A bulk donor with spin–orbit coupling along one axis, in a Zeeman field

In effective atomic units, H = ½p² + 0.4σ_yp_z − ½σ_z − 1/r, with Pauli matrices σ. Enclose E, the lowest level with L_z = m = 0 and odd parity under z → −z combined with σ_z, in the 3D continuum.

Bounds, including intermediate ones, are rounded outwards (lower ones down, upper ones up). Gaps and percentages come from the printed numbers.

Without the attraction, H₀ has the lowest band ½p² − √((0.4p_z)² + 0.5²). At its minimum the spin lies along the field, and the energy is E₀ = −0.5.

Absorbing the coupling into a matrix gauge field costs at most 0.16/2, so the diamagnetic inequality gives E ≥ −0.5 − 0.08 − 0.5 = −1.08. Giving 0.385p² to the attraction puts its lowest level in this sector, n = 1, at −0.5/0.77. Then the band of H₀ − 0.385p² starts at −0.4²/0.46 − 0.23·0.5²/0.32 ≥ −0.5276. Together, E ≥ −1.1770. From above, the trial function e^(−λr) with nℓ, spin = 1s, ↓ has ⟨H⟩ = 0.5λ² − λ + 0.5, and λ = 1 gives E ≤ 0.

To prove E ≥ ε, show that H − ε has no negative eigenvalue. For a share t of the kinetic energy, write H − ε = [t(p² + λ²)/2 − 1/r] + W. The bracket is diagonal in the Sturmians, which are Coulomb functions with the common exponent λ and ⟨1/r⟩ = 1. Its entries are tλn − 1, with n = radial nodes + ℓ + 1, so only the first few are negative. If W ≥ 0, then W ≥ WP(PWP)⁻¹PW for any projector P (Aronszajn), and with P on a few Sturmians that leaves a finite matrix. For one function φ, with w = ⟨s, Wφ⟩ on each Sturmian s, the determinant changes sign, so that one negative eigenvalue is lifted, if ⟨φ, Wφ⟩ + Σw²/(tλn − 1) < 0. Sturmians left out of a table have w = 0.

Take t = 0.77, λ = 0.8 and ε = −0.78. Then the band of H₀ − 0.385p² starts at −0.4²/0.46 − 0.23·0.5²/0.32 ≥ −0.52752. That is at least ε + tλ²/2 = −0.5336, so W ≥ 0. For the single Sturmian φ with nℓ, spin = 1s, ↓,
  Wφ = [0.184/r + 0.46 + 0.4σ_yp_z − ½σ_z]φ.
The table has each operator's element between s and φ at λ = 1. By scaling, w is their sum with the weights 0.46/0.8 = 0.575, 0.4 and −0.5/0.8 = −0.625, plus 0.184 for s = φ.
s (nℓ, spin) | overlap | σ_yp_z | σ_z | w | tλn − 1 | w²/(tλn − 1)
1s, ↓ | 1 | 0 | −1 | 1.384 | −0.384 | −4.988
2s, ↓ | −√2/2 | 0 | √2/2 | −0.8485 | 0.232 | 3.103
2p, ↑ | 0 | √2/2 | 0 | 0.2828 | 0.232 | 0.3447
The last column and ⟨φ, Wφ⟩ = 1.384 add up to −0.16 < 0. That lifts the bracket's only negative entry, so E ≥ −0.78.

Now P takes all Sturmians with n ≤ N. The upper bound is Rayleigh–Ritz's in the same shells, with its own λ, and both are checked in interval arithmetic.
N | functions | λ | t | lower | upper | gap/binding | seconds, given λ
1 | 1 | 0.85 | 0.72 | −0.77 | 0.00 | 4.7 | 0.009
2 | 3 | 0.7 | 0.724 | −0.684 | −0.648 | 0.22 | 0.01
3 | 6 | 0.75 | 0.58 | −0.6642 | −0.6613 | 0.018 | 0.009
5 | 15 | 0.75 | 0.57 | −0.662724 | −0.662695 | 1.8e-4 | 0.009
7 | 28 | 0.75 | 0.57 | −0.66270615 | −0.66270582 | 2.0e-6 | 0.01
10 | 55 | 0.75 | 0.57 | −0.66270592287 | −0.66270592237 | 3.1e-9 | 0.01
The binding energy obeys 0.16270592237 ≤ E₀ − E ≤ 0.16270592287, and relative gaps use its lower end. The earlier lower bounds fall short of the best upper one by 256% (diamagnetic inequality), 316% (shared kinetic energy) and 72% (one-function projection).

Perturbation theory from −1/2 adds 0.5 at first order, and −0.08 (ℓ = 1) at second order. Its total, −0.080, is above the best upper bound by 358% of the binding energy.

Keeping only the lowest angular momenta, at N = 5 and the same λ, with t searched afresh:
max ℓ | its weight in ψ at N = 10 (uncertified) | lower | upper
0 | 0.0455 | −0.698 | 0.01
1 | 0.9371 | −0.686 | −0.649
2 | 0.0124 | −0.66326 | −0.6616
3 | 0.0049 | −0.66291 | −0.662626

The best Ritz function's moments (uncertified), with the first trial's in brackets, are ⟨1/r⟩ ≈ 0.350 (1.00), ⟨r⟩ ≈ 3.81 (1.50), ⟨σ_yp_z⟩ ≈ −0.229 (0) and ⟨σ_z⟩ ≈ 0.884 (−1.00).

Varying the Zeeman field:
Zeeman field | E₀ | binding at least | at most
0 | −0.08 | 0.49999 | 0.50001
0.25 | −0.25 | 0.24355 | 0.24356
0.5 | −0.5 | 0.16270 | 0.16271
1 | −1 | 0.13965 | 0.13966
2 | −2 | 0.13158 | 0.13159

The sector's lowest level of H + gσ_z is concave in g, and its slope is the mean ⟨σ_z⟩. So the chords between lower bounds at ±g and E ≤ −0.66270592237 enclose that mean.
g | lower at g | lower at −g | mean ≥ | ≤
0.1 | −0.57893510951 | −0.75376319395 | 0.837 | 0.911
0.01 | −0.65390103699 | −0.67157885428 | 0.8804 | 0.8873
0.002 | −0.66093932228 | −0.66447524349 | 0.8833 | 0.8847